Closing an energy window from both sides: one C–C π bond and three C–H σ bonds of the cation C=CN=C[SiH2+]

The cation C₃H₆NSi⁺ (SMILES C=CN=C[SiH2+], with its heavy atoms numbered from the left). Bond lengths in Å: C1–C2 1.34; C1–H6, C1–H7 1.08; C2–H8 1.09. We keep 8 electrons in 8 localized RHF/6-31G orbitals, and freeze the other 36. Filled in the mean field: 1 = σ(C2–H8), 2 = σ(C1–H7), 3 = σ(C1–H6), 4 = π(C1–C2). Empty: 5 = π*(C1–C2), 6 = σ*(C1–H6), 7 = σ*(C1–H7), 8 = σ*(C2–H8).

H = Σ h_pq E_pq + ½ Σ (pq|rs)(E_pq E_rs − δ_qr E_ps), where E_pq = a_p†a_q + b_p†b_q, and a and b annihilate up and down electrons. Our bounds are for this finite model, defined by these rounded integrals, with h_pq = h_qp, (pq|rs) = (qp|rs) = (rs|pq) and all others zero. Repulsion integrals under 15 were replaced by their mean field. All energies are in millihartree.
h11 = −3238, h22 = −3530, h33 = −3485, h44 = −3088, h55 = −3024, h66 = −2552, h77 = −2578, h88 = −2328, h12 = −23, h13 = 41, h16 = 6, h17 = 15, h18 = −269, h23 = −135, h26 = −24, h27 = −364, h28 = 18, h36 = −381, h37 = −56, h38 = 7, h45 = −174, h67 = 14, h68 = 62, h78 = −81
(11|11) = 697, (11|22) = 247, (11|33) = 223, (11|44) = 383, (11|55) = 367, (11|66) = 224, (11|77) = 241, (11|88) = 647, (22|22) = 699, (22|33) = 415, (22|44) = 335, (22|55) = 422, (22|66) = 413, (22|77) = 647, (22|88) = 245, (33|33) = 698, (33|44) = 338, (33|55) = 422, (33|66) = 646, (33|77) = 413, (33|88) = 227, (44|44) = 425, (44|55) = 433, (44|66) = 330, (44|77) = 327, (44|88) = 377, (55|55) = 493, (55|66) = 410, (55|77) = 410, (55|88) = 363, (66|66) = 650, (66|77) = 411, (66|88) = 227, (77|77) = 652, (77|88) = 239, (88|88) = 651
(14|14) = 22, (15|15) = 21, (18|18) = 159, (23|23) = 18, (25|25) = 31, (26|26) = 21, (27|27) = 159, (35|35) = 30, (36|36) = 159, (37|37) = 21, (45|45) = 122, (56|56) = 20, (57|57) = 20, (58|58) = 15, (67|67) = 20
(11|16) = 30, (11|17) = −15, (11|26) = −16, (11|27) = 26, (11|36) = 36, (11|38) = −18, (11|45) = −107, (11|67) = −16, (22|18) = 27, (22|23) = 17, (22|28) = −18, (22|36) = 101, (22|37) = 28, (22|45) = 108, (33|16) = −18, (33|18) = 36, (33|23) = 17, (33|26) = 28, (33|27) = 101, (33|38) = 28, (33|45) = 108, (44|18) = 79, (44|27) = 63, (44|36) = 61, (44|45) = −27, (44|67) = −17, (55|18) = 78, (55|27) = 94, (55|36) = 94, (55|45) = 31, (66|16) = −18, (66|18) = 35, (66|26) = 22, (66|27) = 102, (66|36) = −20, (66|38) = 25, (66|45) = 102, (77|18) = 27, (77|27) = −20, (77|28) = −15, (77|36) = 102, (77|37) = 22, (77|45) = 102, (88|16) = 27, (88|26) = −15, (88|27) = 28, (88|36) = 36, (88|38) = −18, (88|45) = −102, (88|67) = −16
(14|15) = −21, (14|48) = 15, (14|58) = −15, (15|48) = −15, (15|58) = 16, (18|45) = −36, (23|26) = 16, (23|37) = 16, (24|25) = 19, (25|35) = 16, (25|57) = 22, (26|67) = 17, (27|36) = 41, (27|45) = 35, (34|35) = 20, (35|56) = 22, (36|45) = 35, (37|67) = 17

We want a narrow window on the energy E of the lowest singlet. Is the lower bound or the trial state more at fault? The variational 2-RDM (two-electron reduced density matrix) lower bound, or bootstrap, is a semidefinite program. Its unknowns are the one- and two-body moments (expectation values), and it minimizes ⟨H⟩ under conditions that the true state meets. The moments that it finds, the minimizer, need not be those of any state. They can be taken real, and averaged over spin rotations and the changes of orbitals' signs that leave H unchanged. We start with the sum rules ⟨N⟩ = 8, ⟨E_pq N⟩ = 8⟨E_pq⟩ and ⟨S²⟩ = 0, and with ⟨O†O⟩ ≥ 0 for every O that removes two electrons (the P condition), adds two (Q) or moves one (G). At each step we try further conditions, going on to larger ones, up to a limit, if none gains much. We shortlist them by their results, and from that list keep the cheapest that gains at least nine tenths as much as the best. We then try some larger trial states, and take the smallest that would gain more than that condition did. As if full CI were out of reach, we allow at most 1499 coefficients.

For orbital 1, say, α1 = a1†a1, β1 = b1†b1, α1′ = 1 − α1, n1 = E11, m1 = 2 − n1, and z1 and d1 project on zero and double occupation. A configuration lists the number of electrons in each orbital. The upper bound comes from a cheap configuration-interaction (CI) trial state, here CI in the configurations 22220000, 22202000, 22020200, 20220020, 02220002, 22111100, 21211010, 21120110 and 12211001, at −16546.945. Its main configurations, with their weights rounded down, are 22220000 95.3%, 22202000 2.2%, 02220002 0.68%, 22020200 0.66%, 20220020 0.65%, 12211001 0.16%. We start from the minimizer's likeliest configuration, and add others, now and later, in order of their gains in perturbation theory. Numbers are computed in floating point unless they are called proved. Proved bounds are rounded outwards. Unproved energies and gains can be off by 1 in their last digit, as we round them so that they add up. Working uses the printed numbers, an expectation value given without working uses the unrounded moments, and a 0 may be a small number rounded.

Step 1. P, Q and G give −16558.925, which leaves a gap of 11.980. We show a few of the moments, rounded, in units of 10⁻⁴. We mostly pick ones that differ a lot from the trial state's, or that a test below depends on.
moment | meaning | trial state | minimizer
m1n8 | holes in σ(C2–H8) times electrons in σ*(C2–H8) | 289 | 390
m2n5 | holes in σ(C1–H7) times electrons in π*(C1–C2) | 10 | 246
m3n5 | holes in σ(C1–H6) times electrons in π*(C1–C2) | 10 | 249
m4n8 | holes in π(C1–C2) times electrons in σ*(C2–H8) | 16 | 154
n5n8 | electrons in π*(C1–C2) times electrons in σ*(C2–H8) | 16 | 133
E54² | a pair from π(C1–C2) to π*(C1–C2) | −2914 | −3304
E41E85 | electrons from σ(C2–H8) to π(C1–C2) and from π*(C1–C2) to σ*(C2–H8) | 184 | 285
Against the trial state, the minimizer changes the terms of H that move no electrons by +19.41. Among the others, it saves most on moving a pair from π(C1–C2) to π*(C1–C2) (−4.77), then a pair from σ(C2–H8) to σ*(C2–H8) (−4.24), then a pair from σ(C1–H7) to σ*(C1–H7) (−3.36).
With K = n5 + n6 + n7 + n8 electrons excited, ⟨K(K − 1)⟩/⟨K⟩ would be 1 for double excitations alone. It is 1.00 in the trial state and 2.29 in the minimizer, whose excitations come in larger bunches.

Erdahl's T1 condition is ⟨O†O + OO†⟩ ≥ 0 for any sum O of products of three annihilators. The three-body terms cancel. T2 is like T1, but for products of a creator followed by two annihilators. The negative eigenvalues of the whole T1 matrix, over spin orbitals, add up to −2551 in those units, with most weight on products of the orbitals 257 (7%), 356 (7%), 148 (6%) and 445 (4%). Those of T2 add up to −11921, led by 5†45 (3%), 4†27 (2%), 5†18 (2%) and 4†36 (2%).

To find the numbered tests, we scan thousands of simple inequalities at the minimizer, and pick a few that it breaks, favouring short ones with a large estimated gain.

(1) This tests the amplitude for moving two electrons from σ(C2–H8) and π*(C1–C2) to π(C1–C2) and σ*(C2–H8) with the T2 operators u = a5†a1a8, v = b5†a1b8 and w = b4†a1b1, writing (u,v) for ⟨u†v + vu†⟩.
(u,u) = ⟨α1α5′α8 + α1′α5α8′⟩ = ⟨α8 + α1′α5 − α1′α8 − α5α8⟩ = 99 + 18 − 98 − 32 = −13, which is already impossible
(v,v) = ⟨α1β5′β8 + α1′β5β8′⟩ = ⟨β8 + α1′β5 − α1′β8 − β5β8⟩ = 99 + 20 − 97 − 32 = −10, which is already impossible
(w,w) = ⟨α1β1β4′ + α1′β1′β4⟩ = ⟨β4′ + α1′β1′ − α1′β4′ − β1′β4′⟩ = 323 + 98 − 28 − 22 = 371
(u,v) = ⟨a5†b8†b5a8⟩ = 2
(u,w) = ⟨a8†b4†b1a5⟩ = 69
(v,w) = ⟨b4†b8†b5b1⟩ = 73
For O = 2u + 2v − w, (O,O) = 4(−13) + 4(−10) + 371 + 8(2) − 4(69) − 4(73) = −273, which is impossible. The trial state gives 59. Mixing in 273/332 ≈ 82% of the trial state would repair it, so alone it can close at most that much of the gap.

(2) X = α1′ + α4′ − β8 takes integer values, so X(X − 1) ≥ 0.
⟨½X(X − 1)⟩ = ⟨β8 + α1′α4′ − α1′β8 − α4′β8⟩ = 99 + 22 − 97 − 39 = −15, which is impossible. The trial state gives 0.5.

T2′ extends T2 by letting each of its two squares add its own single annihilators, on any of the same orbitals, to O. Braces limit O to some orbitals. Three sets in braces give the orbitals for each of O's three factors. Doublet or quartet limits O to that spin.
A condition's cost is its number of Lagrange multipliers: one for an equation or inequality, and r(r + 1)/2 for each spin block with r rows, which makes 6304 for P, Q and G. Its least eigenvalue is that of its matrix at the current minimizer, in the moments' units, with a row for each distinct product of operators. Its gain is the rise in the bound when we add it and solve again.
To search for good orbitals for a type of condition, we estimate the gains of many choices, solve with up to three of the most promising, and list the best. Other candidates may just take the orbitals of a numbered test. In all we solve with 11 conditions, and list 8.
condition | cost | least eigenvalue | gain
(1) alone | 1 | – | 0.677
(2) alone | 1 | – | 0.155
T2 on {4,5}†{1}{1,8} | 24 | −35 | 0.977
T2′ on {4}†{2}{6,7} | 81 | −26 | 0.175
(2) for every choice of orbitals | 168 | – | 0.195
T1 on {1,4,5,8} | 220 | −32 | 1.748
quartet T2 on {2,3,5,6,7}†{2,4,5}{3,4,5} | 465 | −37 | 0.837
T1 on {4,5}{2,3,7}{2,3,6,7} | 543 | −43 | 0.986
We keep T1 on {1,4,5,8}, and the gap falls to 10.232.

We can also lower the upper bound. The trial state has 13 coefficients, one for each spin-adapted configuration, and we try some with more.
trial state | coefficients | fall in energy
the same CI with 20222000 and 22022000 added | 15 | 1.072
the same CI with 20222000, 22022000, 02202002 and 22002200 added | 17 | 2.116
CISDT (up to three electrons moved from 22220000) | 569 | 2.741
CISDTQ (up to four electrons moved from 22220000) | 1195 | 5.490
We move to the same CI with 20222000, 22022000, 02202002 and 22002200 added, at −16549.061, and the gap falls to 8.116.

Step 2.
moment | meaning | trial state | minimizer
m2m3 | holes in σ(C1–H7) times holes in σ(C1–H6) | 9 | 104
m2n5 | holes in σ(C1–H7) times electrons in π*(C1–C2) | 24 | 229
m4n5 | holes in π(C1–C2) times electrons in π*(C1–C2) | 1009 | 1219
n5n6 | electrons in π*(C1–C2) times electrons in σ*(C1–H6) | 18 | 217
E72² | a pair from σ(C1–H7) to σ*(C1–H7) | −1575 | −1802
⟨K(K − 1)⟩/⟨K⟩ is 2.17, against 1.03 in the trial state.

The negative eigenvalues of T1 add up to −2204, led by 257 (7%), 346 (6%), 356 (6%) and 247 (5%). Those of T2 add up to −10374, led by 5†45 (3%), 5†46 (2%), 4†27 (2%) and 5†36 (2%).

(3) This tests the amplitude for moving two electrons from σ(C1–H7) and σ(C1–H6) to π(C1–C2) with the T1 operators u = a4b4a5, v = a2b3a5 and w = b2a3a5.
(u,u) = ⟨α4β4α5 + α4′β4′α5′⟩ = ⟨α5 + α4′β4′ − α4′α5 − β4′α5⟩ = 326 + 288 − 310 − 299 = 5
(v,v) = ⟨α2β3α5 + α2′β3′α5′⟩ = ⟨α5 + α2′β3′ − α2′α5 − β3′α5⟩ = 326 + 26 − 57 − 60 = 235
(w,w) = ⟨β2α3α5 + β2′α3′α5′⟩ = ⟨α5 + β2′α3′ − β2′α5 − α3′α5⟩ = 326 + 26 − 58 − 57 = 237
(u,v) = ⟨a4†b4†b3a2⟩ = 54
(u,w) = ⟨−a4†b4†b2a3⟩ = −54
(v,w) = ⟨−a2†b3†b2a3⟩ = 1
For O = 7u − v + w, (O,O) = 49(5) + 235 + 237 − 14(54) + 14(−54) − 2(1) = −797, which is impossible. The trial state gives 866.

(4) This tests the amplitude for moving a pair from σ(C1–H7) to σ(C1–H6) with the T2 operators u = b2†a3a6, v = b2†a2a6 and w = b3†a2a6.
(u,u) = ⟨β2′α3α6 + β2α3′α6′⟩ = ⟨α3′ − β2′α3′ + β2′α6 − α3′α6⟩ = 107 − 26 + 20 − 100 = 1
(v,v) = ⟨α2β2′α6 + α2′β2α6′⟩ = ⟨α2′ − α2′β2′ − α2′α6 + β2′α6⟩ = 105 − 95 − 21 + 20 = 9
(w,w) = ⟨α2β3′α6 + α2′β3α6′⟩ = ⟨α2′ − α2′β3′ − α2′α6 + β3′α6⟩ = 105 − 26 − 21 + 91 = 149
(u,v) = ⟨−a3†a2 + a3†a2β2′ + a3†a2α6⟩ = −13 + (−1) + 4 = −10
(u,w) = ⟨−a3†b3†b2a2⟩ = −45
(v,w) = ⟨b3†b2α2′ − b3†b2α6⟩ = −1 − 0 = −1
For O = 4u + 2v + w, (O,O) = 16(1) + 4(9) + 149 + 16(−10) + 8(−45) + 4(−1) = −323, which is impossible. The trial state gives 206.

We can ask that a few orbitals have a positive reduced density matrix, with only the electron numbers and spins that the other orbitals can complete. Its higher moments are new unknowns, shared with any other condition on those orbitals. A density matrix has a row for each allowed state. Higher moments are chosen to make the least eigenvalue as large as possible, even where kept conditions share them.
We solve with 12 conditions, and list 8.
condition | cost | least eigenvalue | gain
(4) with any coefficients | 6 | −14 | 0.108
T1 on {5}{2,4}{3,4} | 34 | −19 | 0.190
T2 on {2,3}†{6}{2,3} | 46 | −15 | 0.155
T1 on {4,5}{2,3,7}{2,3,6,7} | 543 | −39 | 0.747
T1 on {1,2,3,4,5} | 875 | −40 | 1.115
density matrix of {2,3,6,7} | 945 | −0.72 | 1.730
quartet T2 on {2,3,6}†{2,4,5,6,7}{3,4,5,6,7} | 1035 | −26 | 1.196
T2′ on {2,3,4,5}†{2,3}{6,7} | 1126 | −26 | 0.946
We keep the density matrix of {2,3,6,7}, and the gap falls to 6.386.

trial state | coefficients | fall in energy
the same CI with 20202020, 22211000, 20020220 and 02020202 added | 21 | 1.386
CISD (up to two electrons moved from 22220000) | 153 | 0.459
multireference CISD (up to two electrons moved from 22220000 or 22202000) | 261 | 2.338
multireference CISD (up to two electrons moved from 22220000, 22202000 or 02220002) | 366 | 2.853
We move to multireference CISD (up to two electrons moved from 22220000 or 22202000), at −16551.399, and the gap falls to 4.048.

Step 3. The unit is now 10⁻⁵.
moment | meaning | trial state | minimizer
m1m3 | holes in σ(C2–H8) times holes in σ(C1–H6) | 2 | 1671
m2m4 | holes in σ(C1–H7) times holes in π(C1–C2) | 207 | 2053
m4n5 | holes in π(C1–C2) times electrons in π*(C1–C2) | 11184 | 11886
E63² | a pair from σ(C1–H6) to σ*(C1–H6) | −16591 | −17869
E76m4 | an electron from σ*(C1–H6) to σ*(C1–H7), times holes in π(C1–C2) | −15 | −1402
Against the trial state, the minimizer changes the terms of H that move no electrons by +8.77. Among the others, it saves most on moving a pair from σ(C1–H6) to σ*(C1–H6) (−2.03), then a pair from σ(C1–H7) to σ*(C1–H7) (−2.00), then a pair from σ(C2–H8) to σ*(C2–H8) (−1.59).
⟨K(K − 1)⟩/⟨K⟩ is 2.00, against 1.05 in the trial state.

The negative eigenvalues of T1 add up to −16280, led by 257 (9%), 346 (9%), 356 (4%) and 247 (4%). Those of T2 add up to −77519, led by 5†46 (3%), 5†47 (3%), 5†45 (3%) and 5†36 (3%).

(5) This tests the amplitude for moving an electron from σ*(C1–H6) to σ*(C1–H7) with the T2 operators u = b6†b4a6, v = b7†b4a7 and w = b7†b4a6.
(u,u) = ⟨β4α6β6′ + β4′α6′β6⟩ = ⟨α6 − β4′α6 + β4′β6 − α6β6⟩ = 977 − 484 + 443 − 850 = 86
(v,v) = ⟨β4α7β7′ + β4′α7′β7⟩ = ⟨α7 − β4′α7 + β4′β7 − α7β7⟩ = 973 − 437 + 413 − 843 = 106
(w,w) = ⟨β4α6β7′ + β4′α6′β7⟩ = ⟨α6 − β4′α6 + β4′β7 − α6β7⟩ = 977 − 484 + 413 − 43 = 863
(u,v) = ⟨−a6†b7†b6a7⟩ = −2
(u,w) = ⟨b7†b6β4′ − b7†b6α6⟩ = −350 − 0 = −350
(v,w) = ⟨a7†a6 − a7†a6β4′ − a7†a6β7⟩ = 11 − (−351) − (−2) = 364
For O = 2u − 2v + w, (O,O) = 4(86) + 4(106) + 863 − 8(−2) + 4(−350) − 4(364) = −1209, which is impossible. The trial state gives 1524. So alone it can close at most 1209/2733 ≈ 44% of the gap.

(6) X = n5 − m4, the electrons in π(C1–C2) and π*(C1–C2) less 2, takes integer values, so X² ≥ X.
⟨X⟩ = ⟨n5 − m4⟩ = 6347 − 6114 = 233
⟨X²⟩ = ⟨m4 + n5 + 2 z4 + 2 d5 − 2 m4n5⟩ = 6114 + 6347 + 2(2802) + 2(2930) − 2(11886) = 153
⟨½X(X − 1)⟩ = ½(153) − ½(233) = −40, which is impossible. The trial state gives 86.

We solve with 9 conditions, and list 7.
condition | cost | least eigenvalue | gain
(5) alone | 1 | – | 0.075
density matrix of {4,5} | 15 | −4.9 | 0.031
T2′ on {6,7}†{4,5}{6,7} | 336 | −370 | 0.261
T2 on {6,7}†{4,5}{2,6,7} | 378 | −410 | 0.332
density matrix of {2,3,4,5} | 945 | −15 | 0.929
quartet T2 on {2,3,6}†{2,4,5,6,7}{3,4,5,6,7} | 1035 | −180 | 0.307
quartet T2 on {2,3,5,6,7}†{2,5,6,7}{4,5,6,7} | 1275 | −405 | 0.527
We keep the density matrix of {2,3,4,5}, and the gap falls to 3.119.

trial state | coefficients | fall in energy
the same CI with 20020220, 02020202 and 00220022 added | 264 | 0.622
multireference CISD (up to two electrons moved from 22220000, 22202000 or 02220002) | 366 | 0.515
CI with at most two singly occupied orbitals | 630 | −6.758
CISDTQ (up to four electrons moved from 22220000) | 1195 | 1.036
We move to CISDTQ (up to four electrons moved from 22220000), at −16552.435, and the gap falls to 2.083.

Step 4.
moment | meaning | trial state | minimizer
m1m3 | holes in σ(C2–H8) times holes in σ(C1–H6) | 31 | 1376
m1n6 | holes in σ(C2–H8) times electrons in σ*(C1–H6) | 33 | 1270
m3n8 | holes in σ(C1–H6) times electrons in σ*(C2–H8) | 35 | 1323
E72E54 | electrons from σ(C1–H7) to σ*(C1–H7) and from π(C1–C2) to π*(C1–C2) | −6661 | −7538
E81E54 | electrons from σ(C2–H8) to σ*(C2–H8) and from π(C1–C2) to π*(C1–C2) | 5699 | 6504
⟨K(K − 1)⟩/⟨K⟩ is 1.58, against 1.06 in the trial state.

The negative eigenvalues of T1 add up to −10850, led by 257 (8%), 346 (6%), 148 (5%) and 368 (4%). Those of T2 add up to −44354, led by 4†27 (3%), 5†45 (3%), 5†36 (2%) and 4†45 (2%).

(7) This tests the amplitude for moving an electron from σ(C2–H8) to σ(C1–H6) with the T1 operators u = a1a6b8, v = a3b3a6 and w = a3a6b8.
(u,u) = ⟨α1α6β8 + α1′α6′β8′⟩ = ⟨α1′ − α1′α6 − α1′β8 + α6β8⟩ = 965 − 338 − 844 + 301 = 84
(v,v) = ⟨α3β3α6 + α3′β3′α6′⟩ = ⟨α6 + α3′β3′ − α3′α6 − β3′α6⟩ = 931 + 835 − 913 − 803 = 50
(w,w) = ⟨α3α6β8 + α3′α6′β8′⟩ = ⟨α3′ − α3′α6 − α3′β8 + α6β8⟩ = 976 − 913 − 332 + 301 = 32
(u,v) = ⟨−a1†b8†b3a3⟩ = 12
(u,w) = ⟨−a3†a1 + a3†a1α6 + a3†a1β8⟩ = −(−132) + (−16) + (−6) = 110
(v,w) = ⟨b8†b3α3′ − b8†b3α6⟩ = 30 − (−50) = 80
For O = u + v − w, (O,O) = 84 + 50 + 32 + 2(12) − 2(110) − 2(80) = −190, which is impossible. The trial state gives 151. So alone it can close at most 190/341 ≈ 56% of the gap.

We solve with 22 conditions, and list 9. From a long list like this one we also drop some at random, but never the best of all.
condition | cost | least eigenvalue | gain
(7) alone | 1 | – | 0.021
T1 on {1,3,6,8} | 220 | −113 | 0.097
quartet T2 on {2,3,5,6,7}†{2,5,6,7}{4,5,6,7} | 1275 | −152 | 0.144
quartet T2 on {2,3,4,5}†{2,4,5,6,7}{3,4,5,6,7} | 1830 | −176 | 0.265
T2 on {2,4,6,7,8}†{2,7}{4,5,7} | 1865 | −220 | 0.115
quartet T2 on {2,3,4,5,6,7} | 4095 | −254 | 0.351
T1 on {2,4,8}{1,3,4,7}{5,6,7,8} | 4152 | −219 | 0.341
T1 on {2,3,4,5,6,7,8} | 6958 | −279 | 0.612
quartet T2 on {1,2,3,5,6,7,8}†{1,3,4,5,6,7}{2,3,4,5,6,7} | 10878 | −228 | 0.656
We keep T1 on {2,3,4,5,6,7,8}, and the gap falls to 1.471.

trial state | coefficients | fall in energy
the same CI with 20002220, 02002202 and 00202022 added | 1198 | 0.027
the same CI with 20002220, 02002202, 00202022, 00020222, 01102112, 20102120, 21002210 and 01202012 added | 1204 | 0.036
The condition gained more, so the trial state stays.

We stop here, at our limit of four steps.

These four additions cost 9068. Leaving out each addition in turn would lose 1.571, 0.274, 0.046 and 0.612. For comparison, with the last trial state, P, Q and G would leave 1.275 with all of T1 at a cost of 15792, or 0.135 with all of T2′ at a cost of 164856.

For the conditions that we kept, the Lagrange multipliers write H as a constant plus terms with nonnegative expectation values (a sum-of-squares certificate, too long to print). Rounding them and the trial state, checking in exact arithmetic and rounding the result outwards proves −16553.907 ≤ E ≤ −16552.434.
Evaluating the certificate in the trial state shows where the remaining gap is, rounded so as to add up: 0.043 in P, 0.104 in Q, 0.769 in G, 0.143 in T1 on {1,4,5,8}, 0.037 in the density matrix of {2,3,6,7}, 0.091 in the density matrix of {2,3,4,5} and 0.284 in T1 on {2,3,4,5,6,7,8}. Full CI, which is affordable here, gives −16552.476, so 0.041 of the gap is the trial state's own error.